Low levels of a sum of two powers, bounded by tangent power laws

In the continuum in three dimensions, H = −∇² + V(r) (ħ = 1, mass ½), with V(r) = r^(2/3) − 4/r^(2/3). A level (n,ℓ) has n radial nodes and angular momentum ℓ. Bound (0,0), (0,1), (0,2), (0,3), (2,0), (1,2), (0,4), (2,1) and (1,3), with errors relative to each level's kinetic energy.

Bounds are rounded outwards (lower ones down, upper ones up). Errors and gaps come from the printed numbers.

Here V′ = 8/(3r^(5/3)) + 2/(3r^(1/3)) is positive, and V″ = −2(20 + r^(4/3))/(9r^(8/3)). If V is a convex function of h(r), each tangent c + a h lies below V and bounds every level from below, by min–max. Concavity gives upper bounds. Any contact radius t is valid. The tables round the best t, and give the tangent's a and c, the level in the potential a h, and the bound that results. Errors are measured from the middle of the node count's intervals, in the last table.

For h = −1/r, rV″ + 2V′ = 2(4 + 5r^(4/3))/(9r^(5/3)) is positive, so V is convex in h. Then a = 8t^(1/3)/3 + 2t^(5/3)/3 and c = (5t^(2/3) − 4/t^(2/3))/3. The Coulomb levels give E ≥ c − 0.25a²/N², with N = n + ℓ + 1. This is best where t³V′ = 8t^(4/3)/3 + 2t^(8/3)/3 equals 2N².
level | N | t | a | c | level of a h | lower | error
(0,0) | 1 | 0.72 | 2.7757 | −0.321 | −1.926 | −2.25 | 24%
(0,1) | 2 | 1.68 | 4.752885 | 1.411868 | −1.411870 | −0.01 | 17%
(0,2) | 3 | 2.6 | 6.9443 | 2.446 | −1.340 | 1.10 | 13%
(0,3) | 4 | 3.4 | 9.135 | 3.179 | −1.304 | 1.87 | 11%
(2,0) | 3 | 2.6 | 6.9443 | 2.446 | −1.340 | 1.10 | 57%
(1,2) | 4 | 3.4 | 9.135 | 3.179 | −1.304 | 1.87 | 31%
(0,4) | 5 | 4.3 | 11.917 | 3.903 | −1.420 | 2.48 | 9.5%
(2,1) | 4 | 3.4 | 9.135 | 3.179 | −1.304 | 1.87 | 49%
(1,3) | 5 | 4.3 | 11.917 | 3.903 | −1.420 | 2.48 | 27%

For h = r², rV″ − V′ = −8(8 + r^(4/3))/(9r^(5/3)) is negative, so V is concave in h. Then a = (4/t^(4/3) + 1)/(3t^(4/3)) and c = 2(t^(2/3) − 8/t^(2/3))/3. The oscillator gives E ≤ c + M√a, with M = 4n + 2ℓ + 3. This is best where t³V′ = 8t^(4/3)/3 + 2t^(8/3)/3 equals 0.5M².
level | M | t | a | c | level of a h | upper | error
(0,0) | 3 | 1.2 | 1.0814 | −3.970 | 3.120 | −0.85 | 51%
(0,1) | 5 | 2.1 | 0.3083 | −2.159 | 2.776 | 0.62 | 27%
(0,2) | 7 | 3 | 0.14826 | −1.177 | 2.695 | 1.52 | 17%
(0,3) | 9 | 3.9 | 0.08968 | −0.501 | 2.695 | 2.20 | 13%
(2,0) | 11 | 4.6 | 0.06635 | −0.084 | 2.833 | 2.75 | 53%
(1,2) | 11 | 4.6 | 0.06635 | −0.084 | 2.833 | 2.75 | 30%
(0,4) | 11 | 4.6 | 0.06635 | −0.084 | 2.833 | 2.75 | 9.6%
(2,1) | 13 | 5.4 | 0.05004 | 0.319 | 2.908 | 3.23 | 42%
(1,3) | 13 | 5.4 | 0.05004 | 0.319 | 2.908 | 3.23 | 24%

For h = r, V″ = −2(20 + r^(4/3))/(9r^(8/3)) is negative, so V is concave in h. Then a = 8/(3t^(5/3)) + 2/(3t^(1/3)) and c = (t^(2/3) − 20/t^(2/3))/3. By scaling, E ≤ c + ε a^(2/3), where ε is a node-count bound for −∇² + r.
level | ε | t | a | c | level of a h | upper | error
(0,0) | 2.3382 | 1.08 | 2.9954 | −5.982 | 4.859 | −1.12 | 36%
(0,1) | 3.3613 | 2 | 1.369 | −3.671 | 4.144 | 0.48 | 17%
(0,2) | 4.2482 | 2.9 | 0.9197 | −2.600 | 4.018 | 1.42 | 10%
(0,3) | 5.051 | 3.8 | 0.715395 | −1.9260 | 4.0402 | 2.115 | 6.6%
(2,0) | 5.5206 | 4.2 | 0.6571 | −1.693 | 4.173 | 2.48 | 35%
(1,2) | 5.6298 | 4.4 | 0.63255 | −1.5877 | 4.1485 | 2.57 | 18%
(0,4) | 5.7945 | 4.5 | 0.62122 | −1.5373 | 4.2187 | 2.682 | 4.8%
(2,1) | 6.2077 | 5 | 0.5723 | −1.305 | 4.279 | 2.98 | 25%
(1,3) | 6.3322 | 5.1 | 0.56378 | −1.262 | 4.321 | 3.06 | 13%

A validated node count gives the true levels. They are shown with the gap between the best bounds above, the uncertified kinetic energy and mean radius, and the local power 1 + rV″/V′ there:
level | E between | envelope gap | ⟨T⟩ | ⟨r⟩ | power
(0,0) | −1.806 and −1.805 | 60% | 1.89 | 1.03 | −0.39
(0,1) | 0.232 and 0.233 | 34% | 1.44 | 2.00 | −0.15
(0,2) | 1.283 and 1.284 | 23% | 1.37 | 2.90 | 0.01
(0,3) | 2.0240 and 2.0241 | 18% | 1.38 | 3.74 | 0.12
(2,0) | 1.954 and 1.955 | 93% | 1.49 | 4.03 | 0.15
(1,2) | 2.316 and 2.317 | 49% | 1.44 | 4.30 | 0.18
(0,4) | 2.6140 and 2.6141 | 14% | 1.41 | 4.53 | 0.20
(2,1) | 2.600 and 2.601 | 74% | 1.50 | 4.86 | 0.23
(1,3) | 2.873 and 2.874 | 39% | 1.47 | 5.08 | 0.25

Of the eight steps between these levels in order of energy, the envelopes prove (0,0) < (0,1) and (0,1) < (0,2). Convexity in −1/r itself (Baumgartner–Grosse–Martin) puts (1,2) above (0,3), (2,1) above (1,2) and (1,3) above (0,4), in fact by 0.29, 0.28 and 0.26. Concavity in r² puts (2,0) below (1,2), (1,2) below (0,4) and (2,1) below (1,3), in fact by 0.36, 0.30 and 0.27.